Ground-state bootstrap of two coupled Kerr oscillators with one-photon driving

Bosonic modes a and b have, with no cut-off on the number of quanta,
  H = a†²a² − a†a + (a† + a) + b†²b² − b†b + (b† + b) + 0.25(a†b + b†a) − (a†b†a + a†ab).
Bound its lowest eigenvalue E₀ on both sides.

Bounds, including derived ones, are rounded outwards (lower ones down, upper ones up). Widths and growth factors come from the printed numbers, and keep two significant digits.

Means are taken in a ground state, averaged over complex conjugation, so they are real. The equations of motion are
  [a, H] = 2a†a² − b†a − ab − a + 0.25b + 1
  [b, H] = 2b†b² − a†a + 0.25a − b + 1
Stationarity, ⟨[O, H]⟩ = 0, gives
  O = a: 2⟨a†a²⟩ − ⟨ab⟩ − ⟨b†a⟩ − ⟨a⟩ + 0.25⟨b⟩ + 1 = 0
  O = b: 2⟨b†b²⟩ − ⟨a†a⟩ + 0.25⟨a⟩ − ⟨b⟩ + 1 = 0
  O = a²: 4⟨a†a³⟩ − 2⟨a²b⟩ − 2⟨b†a²⟩ + 0.5⟨ab⟩ + 2⟨a⟩ = 0
  O = a†b: −2⟨a†b†a²⟩ + 2⟨b†²ab⟩ − ⟨a†a²⟩ + ⟨b†ab⟩ + ⟨b†²a⟩ + 0.25⟨a†a⟩ − 0.25⟨b†b⟩ + ⟨a⟩ − ⟨b⟩ = 0
  O = ab: 2⟨a†a²b⟩ + 2⟨b†ab²⟩ − ⟨a†a²⟩ − ⟨ab²⟩ − ⟨b†ab⟩ + 0.25⟨a²⟩ − 2⟨ab⟩ + 0.25⟨b²⟩ + ⟨b⟩ = 0
No operator lowers the ground energy, so ⟨O†[H, O]⟩ ≥ 0:
  O = a: −2⟨a†²a²⟩ + 2⟨a†ab⟩ + ⟨a†a⟩ − 0.25⟨b†a⟩ − ⟨a⟩ ≥ 0
  O = a†: 2⟨a†²a²⟩ − 2⟨a†ab⟩ + 3⟨a†a⟩ + 0.25⟨b†a⟩ + ⟨a⟩ − 2⟨b⟩ − 1 ≥ 0
  O = b: −2⟨b†²b²⟩ + ⟨a†ab⟩ − 0.25⟨b†a⟩ + ⟨b†b⟩ − ⟨b⟩ ≥ 0
  O = b†: 2⟨b†²b²⟩ − ⟨a†ab⟩ + 0.25⟨b†a⟩ + 3⟨b†b⟩ + ⟨b⟩ − 1 ≥ 0
  O = a†a: −0.25⟨b†a⟩ − ⟨a⟩ ≥ 0
  O = a†b: 2⟨a†²b†a²b⟩ − 2⟨a†b†²ab²⟩ + ⟨a†²a²b⟩ − 2⟨a†b†ab²⟩ − 0.25⟨a†b†a²⟩ + 4⟨a†b†ab⟩ + 0.25⟨b†²ab⟩ − 2⟨b†²b²⟩ + ⟨a†ab⟩ + ⟨b†ab⟩ − 2⟨b†b²⟩ − 0.25⟨b†a⟩ − ⟨b⟩ ≥ 0

For a short certificate, H equals −5.53 + v†Gv, where the positive pivots of G's Gaussian elimination show that it is a sum of squares:
  v = (b†b, a†a, b, a, b†, a†, 1), G = [1, 0, 0.4976, −0.027, −0.4976, 0.027, −1.576; 0, 1, −0.6823, −0.3833, −0.3177, 0.3833, −1.321; 0.4976, −0.6823, 0.788, 0.3564, 0, −0.1851, 0.236; −0.027, −0.3833, 0.3564, 0.4082, 0.1851, 0, 0.9412; −0.4976, −0.3177, 0, 0.1851, 0.364, −0.1064, 1.2616; 0.027, 0.3833, −0.1851, 0, −0.1064, 0.2338, −0.3245; −1.576, −1.321, 0.236, 0.9412, 1.2616, −0.3245, 4.9322], pivots ≈ 1.0, 1.0, 0.075, 0.10, 0.0025, 0.0024, 0.037
So E₀ ≥ −5.53.

By themselves, squares O†O with O above degree 2 add nothing, since their leading terms can't cancel. They count in the rows that impose both ⟨O†O⟩ ≥ 0 and ⟨O†[H, O]⟩ ≥ 0. The table has the least and greatest ⟨H⟩ that the constraints allow, for all O up to a degree, from exactly checked semidefinite duals. The width between them is relative to 1.77, the best upper bound's gain over the best coherent state, whose energy is about −3.559.

constraints | free moments | lower | upper | width | seconds
squares only | 37 | −5.361 | none | — | 0.05
both, degree 2 | 52 | −5.360 | −2.32 | 1.7 | 0.1
both, degree 3 | 121 | −5.32439 | −4.99 | 0.19 | 2
both, degree 4 | 229 | −5.32411432 | −5.3241059 | 4.8×10⁻⁶ | 28

A trial state with 30 oscillator states a mode gives E₀ ≤ −5.32411430. With constraints left out at degree 3, each bound's distance from the opposite end of the best interval, [−5.32411432, −5.32411430], grows by the factor in brackets:

restriction | lower | upper
O above degree 2 only annihilates | −5.352 (×100) | −2.57 (×8.2)
O above degree 2 has at most one creation operator | −5.3298 (×21) | −2.94 (×7.1)
no O above degree 2 mixes modes | −5.3287 (×17) | −3.20 (×6.4)
⟨O†[H, O]⟩ ≥ 0 only to degree 2, stationarity kept | −5.3269 (×10) | −3.06 (×6.8)
⟨O†O⟩ only to degree 2 | −5.346 (×79) | −3.67 (×5.0)

With ⟨H⟩ at most the trial state's energy, the constraints bound other means, beside uncertified values.

mean of | certified at degree 3 | an optimum with squares only
a†a | [2.4801, 2.4821] | 2.46
b†b | [1.5636, 1.5651] | 1.57
a†²a² | [4.3640, 4.3706] | 4.30
a† + a | [−2.8494, −2.8476] | −2.81
a†² + a² | [2.9045, 2.9070] | 2.78
a†b + b†a | [−3.2419, −3.2375] | −3.16
a†b† + ab | [−3.4547, −3.4509] | −3.37
a†b†ab | [3.9322, 3.9367] | 3.91

The best coherent state, rounded to a = −1.4 and b = 1.1, gives E₀ ≤ −3.546. On the Fock states |1, 1⟩, |2, 1⟩, |2, 2⟩, |3, 1⟩, |3, 2⟩,
  H = [−2, √2, 0, 0, 0; √2, −1, −√2, √3, 0; 0, −√2, 0, 0.25√6, √3; 0, √3, 0.25√6, 2, −2√2; 0, 0, √3, −2√2, 3],
and the vector (−0.75, 1, 0.62, −0.54, −0.38) gives E₀ ≤ −3.8. The ratio ⟨a†²a²⟩/⟨a†a⟩² is in [0.7083, 0.7106], so the number distribution is narrower than Poisson's. The variance of a + a† is in [0.745, 0.763], below the vacuum's 1. The covariance of a†a and b†b is positive, in [0.047, 0.059].